Free energy of the spin-½ XXZ model on the triangular lattice at T = 10

The infinite triangular lattice has a site at each integer (x,y). Bonds join sites that differ by (1,0), (0,1) or (1,−1). Each site has Pauli matrices X, Y, Z, and H is the sum of XᵢXⱼ + YᵢYⱼ + 2 ZᵢZⱼ over bonds. Bound f = −T ln tr e^(−H/T) per site.

Bounds are rounded outwards (lower ones down, upper ones up). Gaps and their scale Δ come from the printed numbers, and Δ is rounded up.

Cover the lattice with copies of a tile of N sites. The product of their Gibbs states gives Nf ≤ −T ln tr e^(−H_tile/T) + ⟨cut bonds⟩ (Gibbs–Bogoliubov). For a lower bound, put bonds related by H's symmetries in one class, and divide each coupling in the tile by the share of its class that the tiles keep. H is then the mean of that tiling's symmetric images, and as f is concave in H, Nf is at least the scaled tile's free energy.

The tile 1 = (0,−1), 2 = (0,0), repeated by (1,0) and (0,2), has these levels, with Sᶻ = ΣZᵢ/2.
Sᶻ = 0: on ↑↓, ↓↑, [−2, 2; 2, −2] gives −4, 0
Sᶻ = ±1: 2
The trace is e^(2/5) + 1 + 2e^(−1/5) ≈ 4.1293, and the cut bonds average zero, so f ≤ −7.0905. Scaling 1–2 by 6 makes the trace e^(12/5) + 1 + 2e^(−6/5) ≈ 12.6256, so f ≥ −12.6787.

The tile 1 = (0,0), 2 = (1,0), 3 = (0,1), repeated by (3,0) and (1,1), has these levels.
Sᶻ = ±1/2: on ↑↑↓, ↑↓↑, ↓↑↑, [−2, 2, 2; 2, −2, 2; 2, 2, −2] gives −4 (×2), 2
Sᶻ = ±3/2: 6
The trace is 4e^(2/5) + 2e^(−1/5) + 2e^(−3/5) ≈ 8.7024, so f ≤ −7.2119. Scaling 1–2, 1–3, 2–3 by 3 makes the trace 4e^(6/5) + 2e^(−3/5) + 2e^(−9/5) ≈ 14.7087, so f ≥ −8.9615.

The tile 1 = (0,−1), 2 = (1,−1), 3 = (−1,0), 4 = (0,0), repeated by (2,0) and (0,2), has these levels.
Sᶻ = 0: on ↑↑↓↓, ↑↓↑↓, ↑↓↓↑, ↓↑↑↓, ↓↑↓↑, ↓↓↑↑, [−2, 0, 2, 2, 2, 0; 0, −2, 2, 2, 0, 2; 2, 2, −6, 0, 2, 2; 2, 2, 0, −6, 2, 2; 2, 0, 2, 2, −2, 0; 0, 2, 2, 2, 0, −2] gives −3 − √41, −6, −4 (×2), 0, −3 + √41
Sᶻ = ±1: on ↑↑↑↓, ↑↑↓↑, ↑↓↑↑, ↓↑↑↑, [−2, 2, 2, 2; 2, 2, 0, 2; 2, 0, 2, 2; 2, 2, 2, −2] gives −4, 1 − √17, 2, 1 + √17
Sᶻ = ±2: 10
The trace is e^(0.94) + e^(3/5) + 4e^(2/5) + 2e^(0.31) + 1 + … ≈ 18.366, so f ≤ −7.2762. Scaling 1–2, 1–3, 1–4, 2–4, 3–4 by 12/5 makes the trace e^(2.26) + e^(1.44) + 4e^(0.96) + 2e^(0.75) + 1 + … ≈ 31.8973, so f ≥ −8.6564.

The tile 1 = (−1,0), 2 = (0,0), 3 = (1,0), 4 = (−1,1), 5 = (0,1), repeated by (5,0) and (2,1), has these levels.
Sᶻ = ±1/2: −10.510, −8.798, −6.920, −4.859, −4.437, −2.555, −0.288, 0.559, 3.924, 5.884
Sᶻ = ±3/2: on ↑↑↑↑↓, ↑↑↑↓↑, ↑↑↓↑↑, ↑↓↑↑↑, ↓↑↑↑↑, [2, 2, 2, 2, 0; 2, 2, 0, 2, 2; 2, 0, 6, 2, 0; 2, 2, 2, −2, 2; 0, 2, 0, 2, 6] gives −3.540, 3 − √13, 2.865, 3 + √13, 8.675
Sᶻ = ±5/2: 14
With them unrounded, the trace is 2e^(1.05) + 2e^(0.88) + 2e^(0.69) + 2e^(0.49) + 2e^(0.44) + … ≈ 38.7414, so f ≤ −7.3138. Scaling 1–2, 2–3, 1–4, 2–4, 2–5, 3–5, 4–5 by 15/7 makes the trace 2e^(2.25) + 2e^(1.89) + 2e^(1.48) + 2e^(1.04) + 2e^(0.95) + … ≈ 69.162, so f ≥ −8.4730.

These are the bounds from the most compact tiles found, with times that leave out that search.
N | bonds kept | f ≥ | f ≤ | time
2 | 1 of 6 | −12.6787 | −7.0905 | 0.01 s
3 | 3 of 9 | −8.9615 | −7.2119 | 0.01 s
4 | 5 of 12 | −8.6564 | −7.2762 | 0.01 s
5 | 7 of 15 | −8.4730 | −7.3138 | 0.01 s
6 | 9 of 18 | −8.3799 | −7.3389 | 0.01 s
7 | 12 of 21 | −8.2078 | −7.3897 | 0.03 s
8 | 14 of 24 | −8.1805 | −7.3985 | 0.04 s
9 | 16 of 27 | −8.1607 | −7.4053 | 0.07 s
10 | 19 of 30 | −8.0888 | −7.4343 | 0.1 s
11 | 21 of 33 | −8.0828 | −7.4366 | 0.6 s
12 | 24 of 36 | −8.0336 | −7.4578 | 2 s

Now order the sites by y, then x. Give each a shield, a few earlier sites, and let h be its bonds to earlier sites. By strong subadditivity, f is at least the mean over sites of ⟨h⟩ − T[S(site and shield) − S(shield)]. Each term alone is at least −T ln λmax(R), where R is e^(−h/T) traced over the site.
(0,0) has the earlier neighbours (−1,0), (1,−1), (0,−1), and R has eigenvalues 2.065 (×4), 2.205 (×2), 2.457 (×2). Its shield then grows by (2,−1), (3,−1), (−2,0).
So −10 ln(2.457) gives f ≥ −8.99. The Markov entropy decomposition instead minimizes that mean over density matrices that agree wherever their images under H's symmetries overlap, with shields grown to k sites. Its gap to the best tiling's f ≤ −7.4578 is given relative to Δ = 0.770, the most that the best lower bound lets f lie below −T ln 2.
k | unknown averages | f ≥ | gap/Δ | time
3 | 11 | −7.8627 | 53% | 0.07 s
4 | 57 | −7.7198 | 34% | 0.1 s
5 | 248 | −7.7091 | 33% | 0.8 s
6 | 823 | −7.7009 | 32% | 7 s

These are some uncertified averages in the density matrices that attain those bounds, with a dash where none of them holds the sites.
average | k = 3 | k = 4 | k = 6
⟨XX⟩ on (0,0), (1,0) | −0.095 | −0.090 | −0.092
⟨ZZ⟩ on (0,0), (1,0) | −0.184 | −0.155 | −0.145
⟨ZZ⟩ on (0,0), (2,−1) | 0.689 | 0.147 | 0.049
⟨ZZ⟩ on (−1,0), (2,−1) | – | −0.301 | −0.033
⟨ZZ⟩ on (0,−1), (2,−1) | – | −0.292 | 0.016

For comparison, the high-temperature series −T ln 2 − 9T⁻¹ + 14T⁻² + (23/2)T⁻³ is no bound. It is set beside the bounds on f here.
T | k = 5 ≥ | tiles ≤ | series
40 | −27.943 | −27.871 | −27.942
20 | −14.282 | −14.144 | −14.277
10 | −7.710 | −7.457 | −7.680
5 | −4.810 | −4.377 | −4.614
5/2 | −3.789 | −3.129 | −2.357